Lowest level of a quantum-well structure with 500 meV barriers

In this cross-section the outer rectangles reach to infinity. The inner columns are 4, 6 and 3 nm wide, and the inner rows, from the top, 6, 4 and 5 nm high.

  1    2    3    4    5
 [6]  [7]  [8]   9   10
 11   12  [13] [14]  15
 16  [17] [18] [19] [20]
 21   22   23   24   25

Brackets mark the well material, with V = 0 and effective mass m = 0.04. Elsewhere V = 500 meV and m = 0.08. Bound the lowest level E of −∇·c∇ + V in the plane, where c = (38.1/m) meV·nm², and its binding energy below the continuum of the quantum wells. Where is the coarse lower bound's slack?

Bounds, including those on the binding energy, are rounded outwards (lower ones down, upper ones up). Gaps and binding energies come from the printed bounds.

In meV and nm, c = 952.5 in the well and 476.3 outside. Motion along any one column or row costs at least that line's one-dimensional lowest level ε.

line | well widths | ε ≥
column 1, 6, 11, 16, 21 | 6 nm | 97.8
column 2, 7, 12, 17, 22 | 6 nm and 5 nm | 97.7
column 3, 8, 13, 18, 23 | 15 nm | 26.3
column 4, 9, 14, 19, 24 | 9 nm | 57
column 5, 10, 15, 20, 25 | 5 nm | 121.8
row 1, 2, 3, 4, 5 | no well | 500
row 6, 7, 8, 9, 10 | unbounded | 0
row 11, 12, 13, 14, 15 | 9 nm | 57
row 16, 17, 18, 19, 20 | unbounded | 0
row 21, 22, 23, 24, 25 | no well | 500

The outermost lines put the continuum's edge between 97.868 and 97.869. With ε as the potential along the other axis, and the smaller c throughout, the adiabatic bound is E ≥ 55.9 by columns and 37.5 by rows. Hard walls around a 9×9 nm rectangle give E ≤ 952.5×2π²/81 ≤ 232.2, too high to show binding.

Hersch's method gives each shared border its own number p, and adds p∫ψ² over that border to the energy on one side and −p∫ψ² on the other, which changes nothing in total. Each rectangle then separates into intervals with these Robin coefficients at their ends (c∂ψ/∂n + pψ = 0), and E is at least the lowest rectangle's level. The table gives each interval's two coefficients and its ground state, with rounded constants and coordinates measured within the rectangle, and adds up the exact levels, each rounded down.

rectangle | x ends: ground state | y ends: ground state | level ≥
1 | (open, −70): exp(0.147x) | (−440, open): exp(−0.924y) | 500 − 10.3 − 406.6 = 83.1
2 | (70, −10): cos(0.156x − 0.76) | (−450, open): exp(−0.945y) | 500 + 11.5 − 425.2 = 86.3
3 | (10, 430): sin(0.234(6−x) + 0.25) | (−460, open): exp(−0.966y) | 500 + 26.1 − 444.4 = 81.7
4 | (−430, 380): cosh(0.903(3−x) + 1.4) | (−120, open): exp(−0.252y) | 500 − 388.7 − 30.3 = 81.0
5 | (−380, open): exp(−0.798x) | (−240, open): exp(−0.504y) | 500 − 303.3 − 121.0 = 75.7
6 | (open, −150): exp(0.157x) | (440, 440): cos(0.321y − 0.96) | −23.7 + 98.2 = 74.5
7 | (150, −110): sinh(0.0853x + 0.61) | (270, 450): sin(0.296(6−y) + 0.56) | −7.0 + 83.3 = 76.3
8 | (110, 340): cos(0.239x − 0.45) | (−60, 460): sin(0.145(6−y) + 0.29) | 54.2 + 19.9 = 74.1
9 | (−340, 370): sinh(0.713(3−x) + 1.6) | (−290, 120): cosh(0.609(6−y) + 0.44) | 500 − 242.2 − 176.8 = 81.0
10 | (−370, open): exp(−0.777x) | (−250, 240): cosh(0.525(6−y) + 1.9) | 500 − 287.5 − 131.3 = 81.2
11 | (open, −40): exp(0.0840x) | (−320, −440): cosh(0.931y − 0.91) | 500 − 3.4 − 412.5 = 84.1
12 | (40, −330): cosh(0.697x + 0.12) | (−240, −270): cosh(0.633y − 1.1) | 500 − 231.4 − 191.1 = 77.5
13 | (330, 120): cos(0.241x − 0.96) | (20, 60): cos(0.142y − 0.15) | 55.2 + 19.0 = 74.2
14 | (−120, 360): sin(0.170(3−x) + 0.42) | (−10, 290): cos(0.223y + 0.047) | 27.5 + 47.3 = 74.8
15 | (−360, open): exp(−0.756x) | (−270, 250): cosh(0.567(4−y) + 1.6) | 500 − 272.2 − 153.4 = 74.4
16 | (open, −490): exp(1.03x) | (310, 320): sin(0.407(5−y) + 0.55) | 500 − 504.2 + 79.0 = 74.8
17 | (490, −200): sinh(0.151x + 0.30) | (450, 240): cos(0.325y − 0.97) | −21.8 + 100.8 = 79.0
18 | (200, 50): cos(0.186x − 0.84) | (450, −20): sin(0.210y + 0.42) | 33.1 + 42.1 = 75.2
19 | (−50, 160): cos(0.163x + 0.31) | (450, 10): sin(0.232y + 0.46) | 25.2 + 51.2 = 76.4
20 | (−160, open): exp(−0.168x) | (440, 270): cos(0.331y − 0.95) | −26.9 + 104.5 = 77.6
21 | (open, −320): exp(0.672x) | (open, −310): exp(0.651y) | 500 − 215.1 − 201.8 = 83.1
22 | (320, −60): sin(0.172x + 0.25) | (open, −450): exp(0.945y) | 500 + 14.0 − 425.2 = 88.8
23 | (60, 10): cos(0.144x − 0.72) | (open, −450): exp(0.945y) | 500 + 9.8 − 425.2 = 84.6
24 | (−10, 60): cos(0.171x + 0.12) | (open, −450): exp(0.945y) | 500 + 13.9 − 425.2 = 88.7
25 | (−60, open): exp(−0.126x) | (open, −440): exp(0.924y) | 500 − 7.6 − 406.6 = 85.8

Hence E ≥ 74.1, set by rectangle 8. Subdividing tightens this. Each row below uses the optimal p on its grid for the lower bound, and Rayleigh–Ritz with piecewise biquadratic functions for the upper one. Those end in exponential tails.

parts per inner side | per open side | numbers p | lower | upper | gap/binding | time
1 | 1 | 40 | 75.52 | 82.92 | 40% | 6 ms
2 | 2 | 180 | 77.88 | 79.58 | 9.1% | 20 ms
4 | 4 | 760 | 78.81 | 79.26 | 2.4% | 90 ms
8 | 8 | 3120 | 79.09 | 79.21 | 0.64% | 0.5 s
16 | 17 | 13284 | 79.174 | 79.203 | 0.16% | 3.6 s

It binds by 18.665 to 18.695 meV (the table divides by the first), where the adiabatic bound allows 42.0 and the certificate 23.8.

With undivided rectangles, the best p makes all 25 levels equal, and their Lagrange multipliers act as probabilities. On the best trial state the 25 inequalities have a total slack of 79.203 − 75.52 ≈ 3.7. The shares, uncertified, are:

rectangle | multiplier | trial probability | slack
13 | 24.5% | 24.7% | 10.7%
18 | 19.4% | 21.4% | 2.4%
8 | 17.2% | 17.1% | 16.4%
19 | 8.3% | 8.4% | 3.2%
14 | 7.4% | 6.7% | 5.6%
7 | 7.3% | 6.3% | 7.0%
20 | 5.3% | 4.2% | 5.1%
17 | 2.9% | 3.1% | 3.9%
6 | 3.2% | 3.0% | 0.3%
12 | 1.2% | 1.5% | 14.9%
9 | 0.7% | 0.9% | 14.6%
15 | 0.7% | 0.7% | 14.1%
23 | 0.5% | 0.6% | <0.1%
11 | 0.1% | 0.1% | 0.8%
the other eleven together | 1.3% | 1.3% | 1.0%